Bose–Hubbard model on the ABAB chain at filling 3

Each site of the infinite ABAB chain (sites of two types alternate) holds any number of bosons, n = b†b. An A site (1/2 of all) has 2 neighbours, and a B site has 2 neighbours.
H = −Σ_⟨ij⟩ K_ij + Σ u_i, with K_ij = b_i†b_j + h.c. and u = 4n(n − 1), to which B sites add 3n.
Bound e, the lowest energy per site at mean density ⟨n⟩ = 3.

Bounds and percentage ranges are rounded outwards (lower ends down, upper ends up). Gaps and other percentages come from the printed numbers.

Anderson's bound writes H as a sum of overlapping cluster Hamiltonians h, each at least its lowest level. A chemical potential handles the density: replacing u by v = u − 18.1n shifts e by −54.3. Each h conserves N = Σ n, so small N can be diagonalized (levels at or near the minimum are rounded down, to certified floors). For the tail of large N, h is bounded by a sum of one-site floors, since ±K_ij ≤ n_i + n_j.
A bond, from A to B, has h = −K₁₂ + ½v₁ + ½v₂. For N = 0…7 the lowest levels are 0, −9.55, −17.501, −23.36, −27.366, −29.342, −29.3822, −27.416. For whole n the floor is 2n² − 12.05n ≥ 5n − 36.2 on A and 2n² − 10.55n ≥ 5n − 30.2 on B, so h ≥ 5N − 66.4, which is at least −26.4 from N = 8 on. So e ≥ 54.3 − 29.3822 ≥ 24.917.

For the star of bonds around an A site, let h be 0.65u − 12.88n at the centre, plus the mean of 0.38u − 6.98n − 1.02K over its 2 neighbours. For N = 0…11 the lowest levels are 0, −12.932, −20.772, −24.723, −28.024, −30.733, −32.674, −34.008, −34.6079, −34.572, −33.852, −32.474. For whole n the floor is 2.6n² − 16.5n ≥ 2n − 32.4 on the centre and 0.76n² − 4.19n ≥ 2n − 12.6 on each of 2 tips, so h ≥ 2N − 57.6, which is at least −33.6 from N = 12 on.
For the star of bonds around a B site, let h be 0.62u − 13.11n at the centre, plus the mean of 0.35u − 7.21n − 0.98K over its 2 neighbours. For N = 0…12 the lowest levels are 0, −11.312, −17.868, −22.066, −25.825, −28.88, −31.353, −33.23, −34.468, −35.118, −35.1239, −34.532, −33.312. For whole n the floor is 2.48n² − 14.71n ≥ 2n − 27.81 on the centre and 0.7n² − 4.795n ≥ 2n − 16.475 on each of 2 tips, so h ≥ 2N − 60.76, which is at least −34.76 from N = 13 on.
The stars add up to H with u replaced by u − 20.09n, so e ≥ 60.27 + 1/2 × (−34.6079) + 1/2 × (−35.1239) ≥ 25.404.

Trial states bound e from above. The best Gutzwiller product of one-site states that was found has probabilities P(0), P(1), … ≈ <0.001, 0.004, 0.138, 0.561, 0.271, 0.025, 0.001, <0.001, … with |⟨b⟩| = 1.49 on A, and <0.001, 0.018, 0.295, 0.543, 0.136, 0.008, <0.001, … with |⟨b⟩| = 1.42 on B. From its unrounded amplitudes, on-site energy 30.3795 and hopping −4.2337 give e ≤ 26.146. Products of clusters of 2 sites, holding 1/2 of the bonds, give 25.998. Matrix-product states of bond dimension 2, 4, 8 and 12 give 25.822, 25.745, 25.737 and 25.736.

In the table, a cluster's bonds first have equal weights within a class, each with its share of its ends. Then each u, n and bond gets its own weight. The chemical potential is optimized for every entry. Sectors up to the listed N are certified one by one, on symmetric states, which hold the lowest level by Perron–Frobenius. Gaps from the reweighted bounds to 25.736 are relative to T = 4.45, the size of the hopping energy in the matrix-product state.
clusters | sites | N ≤ | states in the largest sector | e ≥ (equal) | e ≥ (reweighted) | gap | seconds
bonds | 2 | 24 | 25 | 24.917 | 24.917 | 18% | 0.1
stars | 3, 3 | 13 | 56 | 25.357 | 25.422 | 7.1% | 0.4
4 consecutive sites | 4 | 16 | 969 | 25.482 | 25.537 | 4.5% | 1
5 consecutive sites | 5, 5 | 25 | 11921 | 25.551 | 25.618 | 2.7% | 11

Once averaged over the lattice's symmetries, a state has the same ⟨n⟩, ⟨u⟩ and ⟨K⟩ throughout each class, and reweighting exploits that. The optimum of the equally weighted 5 consecutive sites has these uncertified averages:
part | averages | its best share of the class's u or K
α: 2 A sites of degree 1 | ⟨n⟩ = 3.12, ⟨u⟩ = 27.98 | 0.08
β: 2 B sites of degree 2 | ⟨n⟩ = 2.81, ⟨u⟩ = 30.50 | 0.45
γ: 1 A site of degree 2 | ⟨n⟩ = 3.14, ⟨u⟩ = 28.74 | 0.33
2 bonds α–β | ⟨K⟩ = 4.61 | 0.13
2 bonds β–γ | ⟨K⟩ = 4.37 | 0.30
δ: 2 B sites of degree 1 | ⟨n⟩ = 2.88, ⟨u⟩ = 31.79 | 0.10
ε: 2 A sites of degree 2 | ⟨n⟩ = 3.20, ⟨u⟩ = 29.91 | 0.59
ζ: 1 B site of degree 2 | ⟨n⟩ = 2.85, ⟨u⟩ = 31.42 | 0.45
2 bonds δ–ε | ⟨K⟩ = 4.73 | 0.17
2 bonds ε–ζ | ⟨K⟩ = 4.46 | 0.40
After reweighting, ⟨u⟩ = 29.23 on A sites, ⟨u⟩ = 31.07 on B sites and ⟨K⟩ = 4.53 on bonds. Leaving the weights of n, of u or of the bonds unoptimized gives 25.578, 25.577 or 25.579. With all weights free, also making equivalent sites agree on every P(n) up to n = 6 adds nothing visible. Thus 25.618 ≤ e ≤ 25.736, and the Gutzwiller bound is too high by 9.2% to 12% of T.

With the hopping scaled by s, using reweighted 4 consecutive sites:
s | e ≥ | Gutzwiller e ≤ | its largest |⟨b⟩|
1/4 | 28.273 | 28.500 | 0.24
1/2 | 27.596 | 28.017 | 1.24
3/4 | 26.636 | 27.155 | 1.41
5/4 | 24.361 (limited by the tail) | 25.051 | 1.54
3/2 | 23.136 | 23.897 | 1.57
2 | 20.583 | 21.470 | 1.62
As e is concave in s, the true hopping energy at s = 1 is at least (20.583 − 25.736)/1 = −5.153 and at most (25.736 − 27.596)/0.5 = −3.72.